60 bosons on Haldane's sphere at 2l = 10 with V₀ repulsion

N = 60 bosons share the 11 orbitals of one Landau level on a sphere, a finite shell with l = 5. That is the value 2l = (1/5) N − 2 of the Read–Rezayi ν = 5 state. With n_m the number of pairs of angular momentum 2l − m (m even), and Haldane's pseudopotentials V_m as coefficients,
H = n₀.
Bound the ground-state energy E.

Bounds are rounded outwards (lower ones down, upper ones up), and the certificate's constant down. Gaps come from the printed numbers.

The 6 numbers n_m ≥ 0 sum to 1770. Spread evenly over the pair states they give 563.18, the mean energy of all 4.0×10¹¹ states. The occupations 10 0 0 0 29 0 0 0 0 21 0 of the L_z orbitals give E ≤ 355.82. An unrestricted condensate (50 ms) gives E ≤ 364.23. Gaps to the best upper bound are given as shares of the 207.36 gained below that mean.

Minimizing ⟨H⟩ over mean n_m, under conditions that every state obeys, bounds E from below. The rank-k density multipole has the square G_k = 60 + 2 Σ R_k(m) n_m ≥ 0, where the 6j symbol in R_k(m) = 11(−1)^m{5 5 10−m; 5 5 k} makes it a polynomial in x = (10 − m)(11 − m)/60 − 1: R₁ = x, R₂ = (60 x² + x − 20)/39.
The G_k with k ≤ 1 leave the bound at the trivial 0.
With G₁ and G₂ alone, the minimum 166.22 has n₀ ≈ 166.22, n₂ ≈ 1196.05 and n₁₀ ≈ 407.73, where R₂ ≈ 0.577, −0.446, 1.000 and G₁ = G₂ = 0. Dually, with rounded multipliers, every V_m ≥ 0.1148 + 0.6746 R₁ + 0.5598 R₂, and Σ R_k n_m ≥ −30, so E ≥ 1770·0.1148 − 30·1.2344 ≥ 166.16.
With G₁, …, G₃ alone, the minimum 317.18 has n₀ ≈ 317.186, n₂ ≈ 798.58, n₆ ≈ 577.58 and n₈ ≈ 76.65, where R₃ ≈ 0.330, −0.338, 0.295, −0.451 and G₁ = G₂ = G₃ = 0. Dually, again with rounded multipliers, every V_m ≥ 0.2003 + 0.5168 R₁ + 0.5132 R₂ + 0.2211 R₃, so E ≥ 1770·0.2003 − 30·1.2511 ≥ 316.99.
With G₁, …, G₄ alone, the minimum 321.25 has n₀ ≈ 321.259, n₂ ≈ 776.23, n₄ ≈ 39.95, n₆ ≈ 574.74 and n₁₀ = 636/11, where R₄ ≈ 0.154, 0.154, 0.154, −0.457, 1.000 and G₁ = G₂ = G₃ = G₄ = 0.
With G₁, …, G₈ alone, the minimum 321.91 has n₀ ≈ 321.918, n₂ ≈ 770.01, n₄ ≈ 65.78, n₆ ≈ 513.94, n₈ ≈ 84.44 and n₁₀ = 153/11, where R₇ ≈ 0.004, 0.164, 0.368, −0.410, 0.508, −1.000 and G₁ = G₂ = G₃ = G₄ = G₇ = 0.
Each row gives the bound, and the multipole that its minimum violates most, both from unrounded n_m.
conditions | E ≥ | gap | worst multipole | time
G_k, k ≤ 1 | 0.00 | 172% | G₂ = −1421 | <1 ms
G_k, k ≤ 2 | 166.22 | 91% | G₃ = −1455 | <1 ms
G_k, k ≤ 3 | 317.18 | 19% | G₄ = −101 | <1 ms
G_k, k ≤ 4 | 321.25 | 17% | G₇ = −240 | <1 ms
G_k, k ≤ 5 | 321.25 | 17% | G₇ = −240 | <1 ms
G_k, k ≤ 6 | 321.25 | 17% | G₇ = −240 | <1 ms
G_k, k ≤ 8 | 321.91 | 16% | all ≥ 0 | <1 ms

A rounded certificate for the full linear program subtracts
0.242 G₁ + 0.244 G₂ + 0.146 G₃ + 0.045 G₄ + 0.003 G₇
from H, leaving the constant −40.800000 and pair energies ≥ 0.203876. So E ≥ 1770·0.203876 − 40.800000 ≥ 320.06. The best trial state's excess of 35.76 over that sits, by unrounded values, in G₂ (32%), G₁ (27%), G₃ (22%) and G₄ (12%), with the other 7% in smaller terms. The unrounded certificate, which isn't printed, proves the stronger 321.91.

In all, 321.91 ≤ E ≤ 355.82, with the lower bound from the unrounded certificate.

The mean n_m at each optimum, and the structure factor from all the unrounded n_m (uncertified):
m | x | spread evenly | linear program | best trial
0 | 0.83 | 563.18 | 321.92 | 355.82
2 | 0.20 | 455.91 | 770.01 | 706.85
4 | −0.30 | 348.64 | 65.78 | 152.23
6 | −0.67 | 241.36 | 513.94 | 418.04
8 | −0.90 | 134.09 | 84.44 | 137.06
10 | −1.00 | 26.82 | 13.91 | 0
G_k/60 for k = 1, …, 10, linear program: 0, 0, 0, 0, 15.98, 11.93, 0, 4.84, 9.25, 5.78.
Best trial: 0.67, 0.78, 0.91, 1.56, 13.95, 9.31, 3.38, 4.00, 8.78, 5.88.

Adding ⟨H⟩ ≤ 355.82 and extremizing each quantity proves that every ground state has 562.80 ≤ ⟨n₂⟩ ≤ 798.80, ⟨G₅⟩ ≤ 1024.49 and G₁ ≤ 140.0. As L(L + 1) = 30 G₁, its angular momentum is L ≤ 64, out of a possible 300.